Bounds on the magnetization curve of the spin-1/2 Heisenberg antiferromagnet on the frustrated bilayer square lattice, J = (1, 1, 1)

Spins 1/2 sit on the infinite frustrated bilayer square lattice. Its 2D cell has two sites (A1, A2), and A1(1,0) is A1 shifted by (1,0) cells. Each cell's nine bonds form three symmetry classes:
class 1, J₁ = 1: A1–A1(1,0), A1–A1(0,1), A2–A2(1,0), A2–A2(0,1) (in a layer, making separate nets)
class 2, J₂ = 1: A1–A2 (rungs, making dimers)
class 3, J₃ = 1: A1–A2(1,0), A1–A2(−1,0), A1–A2(0,1), A1–A2(0,−1) (diagonals between the layers, making separate nets)
H = Σ J Sᵢ·Sⱼ − h Σ Sᶻᵢ counts each bond once, with ħ = 1. Bound the ground-state energy per site e at every h ≥ 0, and the field h* at which all spins become polarized.

Decimal bounds and ranges are rounded outwards (lower ends down, upper ends up). Gaps come from the rounded bounds.

Let c₁, c₂, c₃ be the mean of ⟨S·S⟩ over each class, and m that of ⟨Sᶻ⟩. Then e = 2c₁ + (1/2)c₂ + 2c₃ − hm. A piece with total spin T has Tᶻ ≤ T, so any rising line under its levels, plotted against T, is an operator inequality in Tᶻ. Averaged over the piece's symmetry copies, it holds for these means in any state. S₁, S₂, … are a piece's spins as listed, and a sum of spins shares its letter with its quantum number.

The bond A1–A1(1,0) has levels −3/4, 1/4 at T = 0, 1, so c₁ ≥ max[−3/4, 2m − 3/4].
The bond A1–A2 likewise gives c₂ ≥ max[−3/4, 2m − 3/4].
The bond A1–A2(1,0) likewise gives c₃ ≥ max[−3/4, 2m − 3/4].
(a) On the eight-arm star {A1, A1(1,0), A1(−1,0), A1(0,1), A1(0,−1), A2(1,0), A2(−1,0), A2(0,1), A2(0,−1)}, K = S₂+…+S₉ and T = S₁+K give S₁·K = (1/2)T(T+1) − (1/2)K(K+1) − 3/8. Its lowest level for each T is −1, −3/2, −2, −5/2, 2 at T = 1/2, 3/2, 5/2, 7/2, 9/2, and Tᶻ averages to 9m. So
  4c₁ + 4c₃ ≥ max[−5/2, (81/2)m − 73/4].
(b) On the triangle {A1, A2, A2(1,0)}, T = S₁+S₂+S₃ gives S₁·S₂ + S₁·S₃ + S₂·S₃ = (1/2)T(T+1) − 9/8. Its lowest level for each T is −3/4, 3/4 at T = 1/2, 3/2, and Tᶻ averages to 3m. So
  c₁ + c₂ + c₃ ≥ max[−3/4, (9/2)m − 3/2].
(c) On the 5-site piece {A1, A1(1,1), A1(0,1), A1(1,0), A2(1,0)}, K = S₁+S₂, L = S₄+S₅, M = S₃+L and T = K+M give 2K·M + 3S₄·S₅ = T(T+1) − M(M+1) + (3/2)L(L+1) − K(K+1) − 9/4. Its lowest level for each T is −17/4, −5/4, 15/4 at T = 1/2, 3/2, 5/2, and Tᶻ averages to 5m. So
  8c₁ + 3c₂ + 4c₃ ≥ max[−17/4, 15m − 23/4, 25m − 35/4].

Minimizing e under these, with c₁ ≤ 1/4, c₂ ≤ 1/4, c₃ ≤ 1/4 and |m| ≤ 1/2, gives a broken line:
h | optimal c₁, c₂, c₃ | optimal m | e ≥
0 to 23/6 | −31/184, −1/8, −21/46 | 27/184 | −21/16 − (27/184)h
23/6 to 23/4 | −49/184, 1/4, −33/92 | 9/46 | −9/8 − (9/46)h
23/4 to 13/2 | −7/36, 1/4, −7/36 | 5/18 | −47/72 − (5/18)h
13/2 to 49/6 | −3/20, 11/60, −3/20 | 3/10 | −61/120 − (3/10)h
above 49/6 | 1/4, 1/4, 1/4 | 1/2 | 9/8 − (1/2)h
As e is concave in h, and its slope is at least −1/2, only the corners need proof, each by a positive combination of the inequalities:
  h = 0: e = (3/2)(c₁ + c₃) + (1/2)(c₁ + c₂ + c₃) ≥ −15/16 − 3/8 = −21/16
  h = 23/6: e = (2/3)(c₃ − 2m) + (2/3)(c₁ + c₃) + (1/6)(8c₁ + 3c₂ + 4c₃ − 15m) ≥ −1/2 − 5/12 − 23/24 = −15/8
  h = 23/4: e = (1/4)(−c₂) + (c₃ − 2m) + (1/4)(8c₁ + 3c₂ + 4c₃ − 15m) ≥ −1/16 − 3/4 − 23/16 = −9/4
  h = 13/2: e = (2/3)(c₁ − 2m) + (4/3)(c₃ − 2m) + (1/6)(8c₁ + 3c₂ + 4c₃ − 15m) ≥ −1/2 − 1 − 23/24 = −59/24
  h = 49/6: e = (2/3)(c₁ − 2m) + (4/3)(c₃ − 2m) + (1/6)(8c₁ + 3c₂ + 4c₃ − 25m) ≥ −1/2 − 1 − 35/24 = −71/24

Trial states give upper bounds. In the cone state the spins have azimuth 0° at A1, 0° at A2, advancing by 180° and 180° per cell along the axes, and one polar angle θ. So e ≤ −(7/8) sin²θ + (9/8) cos²θ − (1/2)h cos θ, which is least at cos θ = (1/8)h, up to 1.
State 1 has all spins up: c₁ = 1/4, c₂ = 1/4, c₃ = 1/4 and m = 1/2, so e ≤ 9/8 − (1/2)h.

The pieces are added one at a time below. Gaps are relative to 0.875, the size of the trial energy at h = 0. The last column is what the inequalities allow once e is at most the trial energy, before that is rounded.
h | e ≥ from bonds | with (a) | with (b) | with (c) | e ≤ | gap | m over its saturated value
0 | −3.375 | −1.625 | −1.313 | −1.313 | −0.875 (cone) | 50% | ≤ 0.48
2 | −3.375 | −1.844 | −1.646 | −1.606 | −1.000 (cone) | 69% | ≤ 0.64
4 | −3.375 | −2.282 | −2.071 | −1.908 | −1.375 (cone) | 61% | 0.03 to 0.76
6 | −3.375 | −2.719 | −2.508 | −2.320 | −2.000 (cone) | 37% | 0.22 to 0.89
8 | −3.375 | −3.157 | −2.946 | −2.909 | −2.875 (state 1) | 3.9% | 0.55 to 1.00

Above h = 49/6 the lower bound equals the polarized state's energy, so h* ≤ 49/6. The cone is lower than that state up to h = 8. So 8.000 ≤ h* ≤ 8.167.